Uncertainty principles compared for a three-term power-law potential in two dimensions

A particle in two dimensions has H = −∇² + V with V = 2r³ + 4r² − 4/r (ħ²/2m = 1). E₀ is its lowest energy with angular momentum ℓ = 1. Find which inequalities for the kinetic energy T bound E₀, and how well.

Bounds are rounded outwards (lower ones down, upper ones up). Gaps and percentages come from the rounded numbers as printed.

Writing ψ = re^(iθ)f(r) makes f a radial function in 4 dimensions, with ∇²f = f″ + 3f′/r and weight r³.

The radial field r^q has divergence (q + 3)r^(q − 1), so Cauchy–Schwarz gives 4T⟨r^(2q)⟩ ≥ (q + 3)²⟨r^(q − 1)⟩². The power means ⟨r^k⟩^(1/k) grow with k.

Hardy, q = −1. T ≥ ⟨1/r²⟩, so H ≥ U = 2r³ + 4r² − 4/r + 1/r², and
  r²(U + 151/50) = 2r⁵ + 4r⁴ + 151r²/50 − 4r + 1 = (r − 2/5)²(2r³ + 28r²/5 + 104r/25 + 413/250) + (19/5)(r − 11/25)² ≥ 0
gives E₀ ≥ −151/50 = −3.02.

Coulomb, q = 0. With s = 1/⟨1/r⟩, T ≥ 9/(4s²), while ⟨r³⟩ ≥ s³, ⟨r²⟩ ≥ s² and ⟨1/r⟩ = 1/s. So ⟨H⟩ ≥ F = 2s³ + 4s² − 4/s + 9/(4s²), and
  s²(F − 4/3) = 2s⁵ + 4s⁴ − 4s²/3 − 4s + 9/4 = s(s − 2/3)²(2s² + 20s/3 + 8) + (172/27)(s − 51/86)² + 5/516 ≥ 0
gives E₀ ≥ 4/3 > 1.33.

Heisenberg, q = 1. With s = √⟨r²⟩, T ≥ 4/s². But ⟨1/r⟩ ≥ 1/s points the wrong way for −4/r, so the minimum of 2s³ + 4s² − 4/s + 4/s², about 4.828, is not shown to be a bound. Numerically it lies above E₀.

Sharing T. A share α holds off the attraction, as αT − 4⟨1/r⟩ ≥ −16/(9α) by q = 0, and the rest uses q = 1, with s = √⟨r²⟩ and T ≥ 4/s². The best share is near 0.50. For α = 1/2 the rest is at least F = 2s³ + 4s² + 2/s², and
  s²(F − 53/8) = 2s⁵ + 4s⁴ − 53s²/8 + 2 = (s − 3/4)²(2s³ + 7s² + 75s/8 + 3127/896) + (9/896)(s − 23/12)² ≥ 0
gives E₀ ≥ −32/9 + 53/8 = 221/72 > 3.06.

Upper bound. The mean energy of any trial state is at least E₀. The state f = e^(−a²r²/2) has ⟨rⁿ⁺²⟩/⟨rⁿ⟩ = (n + 4)/(2a²) and ⟨r⟩ = 3√π/(4a), and kinetic energy 2a². So ⟨H⟩ = 2a² + 15√π/(4a³) + 8/a² − 2√π·a, which has a minimum near a = 1.88, and a = 9/5 gives E₀ ≤ 162/25 + 625√π/972 + 200/81 − 18√π/5 < 3.71.

So 3.06 ≤ E₀ ≤ 3.71, a gap of 8.9% of the kinetic energy (7.27). Numerically (uncertified) E₀ ≈ 3.540. On the same scale the lower bounds −3.02, 1.33 and 3.06 miss it by 90%, 30% and 6.6%, and the upper by 2.3%.